The order of the levels of a sum of two powers

In the continuum in three dimensions, H = −∇² + V(r) (ħ = 1, mass ½), with V(r) = r^(3/2) + 15r. A level's label starts with its number of radial nodes plus one. In what order do the lowest levels come, and how short a proof does each step have?

Bounds are rounded outwards (lower ones down, upper ones up), and each staircase's heights away from the curve that it bounds, sometimes with an extra margin. Gaps between levels come from the printed numbers.

At a fixed energy ε, the reduced radial function obeys w″ = Qw, with Q = ℓ(ℓ + 1)/r² + (V − ε). By Sturm's theorem its zeros count the sector's levels below ε, and raising Q can only remove zeros. So a staircase above Q can prove that one level is below ε, and a staircase below Q that the next is above. The table lists consecutive levels from a validated integration, with the running number of states, not counting spin. It then gives the uncertified kinetic energy, the gap to the next level, between the middles of their intervals and relative to the lower one's kinetic energy, a separating ε, and the fewest steps found for the two staircases, with at most 60 each and round radii.

level | E between | states | ⟨T⟩ | gap | ε | steps
1s | 14.749 and 14.750 | 1 | 5.00 | 132% | 18 | 5 + 2
1p | 21.326 and 21.327 | 4 | 7.25 | 66% | 24 | 8 + 8
2s | 26.085 and 26.086 | 5 | 8.89 | 11% | 26.6 | 35 + 23
1d | 27.074 and 27.075 | 10 | 9.23 | 46% | 29 | 10 + 8
2p | 31.28 and 31.29 | 13 | 10.7 | 9.5% | 32 | 38 + 34
1f | 32.30 and 32.31 | 20 | 11.0 | 29% | 34 | 10 + 13
3s | 35.488 and 35.489 | 21 | 12.1 | 5.6% | – | none found
2d | 36.163 and 36.164 | 26 | 12.4 | 8.2% | 36.7 | 49 + 19
1g | 37.18 and 37.19 | 35 | 12.7 | – | – | –

Three of these pairs of staircases are written out below. On a step of height ±k², let a be k times its length. Then y = w′/w becomes k(y + k tanh a)/(k + y tanh a) for +k², and k(y − k tan a)/(k + y tan a) for −k². w starts at zero, and the last step adds a zero if it's entered with y < −k. A wall is an infinitely high step, which starts w at zero or ends the count. Each row gives the radius where a step ends, its height (proved in interval arithmetic), a, the new y and the zeros so far. The proof itself uses unrounded a and y.

For 1p < 24, Q = 2/r² − 24 + 15r + r^(3/2), and a staircase above Q must give at least one zero:
r | height | a | y | zeros
0.165 | wall | – | ∞ | 0
0.31 | 52.01 | 1.046 | 9.244 | 0
0.45 | 1.64 | 0.1793 | 4.153 | 0
0.91 | −7.06 | 1.222 | −0.5958 | 0
1.15 | −4 | 0.4800 | −1.938 | 0
1.45 | 0.45 | 0.2012 | −4.231 | 0
2.2 | 12.68 | 2.671 | 3.981 | 1
∞ | wall | – | – | 1

For 2s > 24, Q = −24 + 15r + r^(3/2), and a staircase below Q must give at most one zero:
r | height | a | y | zeros
0.265 | −24.1 | 1.301 | 1.358 | 0
0.82 | −19.9 | 2.476 | 6.389 | 1
1.05 | −11 | 0.7628 | 1.133 | 1
1.2 | −7.2 | 0.4025 | −0.008040 | 1
1.35 | −4.7 | 0.3252 | −0.7399 | 1
1.55 | −2.2 | 0.2966 | −1.408 | 1
1.8 | 1.1 | 0.2622 | −1.737 | 1
∞ | 5.4 | – | k ≈ 2.324 | 1

For 1d < 29, Q = 6/r² − 29 + 15r + r^(3/2), and a staircase above Q must give at least one zero:
r | height | a | y | zeros
0.295 | wall | – | ∞ | 0
0.47 | 44.54 | 1.168 | 8.103 | 0
0.61 | 5.54 | 0.3295 | 4.225 | 0
0.75 | −3.24 | 0.2520 | 2.345 | 0
1.1 | −6.38 | 0.8841 | −0.3453 | 0
1.25 | −5.01 | 0.3357 | −1.190 | 0
1.45 | −2.65 | 0.3256 | −2.310 | 0
1.7 | 0.8 | 0.2236 | −4.894 | 0
2.4 | 11.76 | 2.400 | 3.765 | 1
∞ | wall | – | – | 1

For 2p > 29, Q = 2/r² − 29 + 15r + r^(3/2), and a staircase below Q must give at most one zero:
r | height | a | y | zeros
0.22 | 15.7 | 0.8717 | 5.642 | 0
0.36 | −8 | 0.3960 | 2.432 | 0
1.15 | −14.1 | 2.966 | 3.497 | 1
1.35 | −9.1 | 0.6033 | 0.7886 | 1
1.55 | −6.1 | 0.4940 | −0.4619 | 1
1.75 | −3 | 0.3464 | −1.203 | 1
2 | 0.2 | 0.1118 | −1.646 | 1
∞ | 4.3 | – | k ≈ 2.074 | 1

For 1f < 34, Q = 12/r² − 34 + 15r + r^(3/2), and a staircase above Q must give at least one zero:
r | height | a | y | zeros
0.44 | wall | – | ∞ | 0
0.65 | 34.88 | 1.240 | 6.985 | 0
0.81 | 4.68 | 0.3461 | 3.713 | 0
0.96 | −2.83 | 0.2523 | 2.090 | 0
1.35 | −5.59 | 0.9221 | −0.4748 | 0
1.55 | −3.82 | 0.3909 | −1.423 | 0
1.75 | −1.51 | 0.2458 | −2.439 | 0
2 | 1.83 | 0.3382 | −4.846 | 0
2.7 | 12.59 | 2.484 | 3.883 | 1
∞ | wall | – | – | 1

For 3s > 34, Q = −34 + 15r + r^(3/2), and a staircase below Q must give at most two zeros:
r | height | a | y | zeros
0.22 | −34.1 | 1.285 | 1.718 | 0
0.66 | −30.6 | 2.434 | 8.783 | 1
0.83 | −23.6 | 0.8259 | 1.187 | 1
0.97 | −20.8 | 0.6385 | −1.842 | 1
1.35 | −18.5 | 1.634 | 8.505 | 2
1.5 | −12.2 | 0.5239 | 2.695 | 2
1.6 | −9.7 | 0.3114 | 1.324 | 2
1.7 | −8 | 0.2828 | 0.4416 | 2
1.85 | −6.3 | 0.3765 | −0.5150 | 2
2 | −3.8 | 0.2924 | −1.197 | 2
2.15 | −1.2 | 0.1643 | −1.684 | 2
2.4 | 1.4 | 0.2958 | −2.273 | 2
∞ | 5.7 | – | k ≈ 2.387 | 2